Four strictly correlated electrons in a super-Gaussian cloud with a dome-shaped core

In continuous three-dimensional space, four electrons have a density ρ that is the sum of a part ∝ √(1 − r²/4) for r < 2, holding 2, and a part ∝ exp(−r³/8), holding 2. Pairs at distance d repel with w = 1/d. V is the least mean repulsion of any plan, a joint distribution of the 4 positions with density ρ.

Bounds on V and on integrals are rounded outwards (lower ones down, upper ones up), and percentages come from the printed numbers. The tangent's constant term is rounded down.

For a closed-form bound, project each position stereographically to a unit vector X in four dimensions, with r = 1.7 on the equator. Then 1/d = cc′/|X − X′| for c² = 3.4/(2.89 + r²). By its tangent in |X − X′|² near 1.6², 1/|X − X′| is at least 0.6933 + 0.2441 X·X′. The pair sums are squares of Σc and ΣcX less self-terms, and a mean square is at least the squared mean. With ∫ρc ≥ 3.214, ∫ρc² ≤ 2.644 and |∫ρcX| ≥ 0.56, this gives V ≥ ½[0.6933(3.214² − 2.644) + 0.2441(0.56² − 2.644)] ≥ 2.37.

Upper bounds. The mean number N(r) within r is 1, 2, … at r = 1.18, 1.55, 1.88. Cut ρ into 1600 thin shells of equal weight, deal them into 400 equally likely configurations, optimize each one's angles and rotate it at random. Placing electrons at N(r) = t, 1 + t, 2 + t, … for 0 < t < 1 gives V ≤ 2.41361, the zigzag t, 2 − t, 2 + t, 4 − t gives 2.38447, and annealing the deal gives 2.38225 (2 s).

Lower bounds. Suppose w ≥ g = u(r) + u(r′) + Σ_{l≤L} K_l(r, r′) P_l(cos θ) at all radii and mutual angles θ, where each kernel K_l is positive semidefinite. Summed over all pairs and self-pairs, its term is a sum of squared multipole moments, which average at least those of ρ (zero for l > 0). So V ≥ 3∫ρu + ½∬ρρK₀ − ½Σ∫ρK_l(r, r). A semidefinite program finds g in 18 radial splines, and interval arithmetic checks it everywhere, lowering it slightly where needed. Gaps to the best plan are relative to its repulsion:
L | unknowns | V ≥ | gap | time | g at r = r′ = 1.6
0 | 171 | 1.99503 | 16% | 3 s | 0.312
1 | 342 | 2.38159 | 0.028% | 5 s | 0.430 + 0.143 cos θ
2 | 513 | no gain | 0.028% | 7 s | 0.431 + 0.145 cos θ
3 | 684 | no gain | 0.028% | 8 s | 0.431 + 0.145 cos θ
Terms of g under 0.0005 in size are left out.

So 2.38159 ≤ V ≤ 2.38225. What follows is uncertified.

The bound's derivative approximates the Kantorovich potential v = δV/δρ; a trap −v would balance the repulsion. The last three columns are averages over the best plan, for an electron at r and for the count within r:
r | N(r) | ρ | v − v(2.6) | r² × outward force | distance to nearest neighbour | count's variance
0.67 | 0.20 | 0.15 | 0.749 | 0.17 | 2.1 | 0.16
0.99 | 0.61 | 0.14 | 0.616 | 0.43 | 2.1 | 0.24
1.2 | 1.04 | 0.13 | 0.523 | 0.64 | 2.0 | 0.08
1.3 | 1.28 | 0.12 | 0.479 | 0.74 | 2.1 | 0.44
1.5 | 1.85 | 0.11 | 0.393 | 0.96 | 2.1 | 0.98
1.6 | 2.15 | 0.097 | 0.350 | 1.06 | 2.2 | 0.98
1.7 | 2.47 | 0.086 | 0.310 | 1.17 | 2.2 | 1.04
1.9 | 3.05 | 0.057 | 0.230 | 1.37 | 2.1 | 0.63
2.1 | 3.37 | 0.019 | 0.158 | 1.54 | 2.2 | 0.25
2.6 | 3.78 | 0.0066 | 0 | 1.92 | 3.0 | 0.17

How closely the rounded series for g follow w at r = r′ = 1.6:
θ | w | L = 1
15° | 2.394 | 0.568
30° | 1.207 | 0.554
45° | 0.817 | 0.531
60° | 0.625 | 0.502
75° | 0.513 | 0.467
90° | 0.442 | 0.430
105° | 0.394 | 0.393
120° | 0.361 | 0.359
150° | 0.324 | 0.306
180° | 0.312 | 0.287

Each program's dual is a relaxed pair distribution. In any plan 4 + 2⟨Σ_{i<j} P_l(cos θ)⟩ is a mean square, but these distributions need to keep it nonnegative only for l ≤ L:
l | L = 1 | plan
1 | 0.1 | 0.1
2 | 0.1 | 0.1
3 | 9 | 9
4 | 4 | 4
5 | 0.7 | 0.5
6 | 6 | 6

Some of the plan's configurations, as radii and angles from the outermost, with their repulsion before rounding:
2.0 at 0°, 1.9 at 112°, 1.9 at 111°, 0.53 at 105°: repulsion 2.34
1.9 at 0°, 1.7 at 109°, 1.7 at 109°, 0.77 at 108°: repulsion 2.42
2.4 at 0°, 1.5 at 107°, 1.4 at 106°, 0.92 at 99°: repulsion 2.40
1.7 at 0°, 1.6 at 108°, 1.6 at 108°, 1.0 at 110°: repulsion 2.48
3.0 at 0°, 1.3 at 102°, 1.2 at 101°, 1.1 at 98°: repulsion 2.33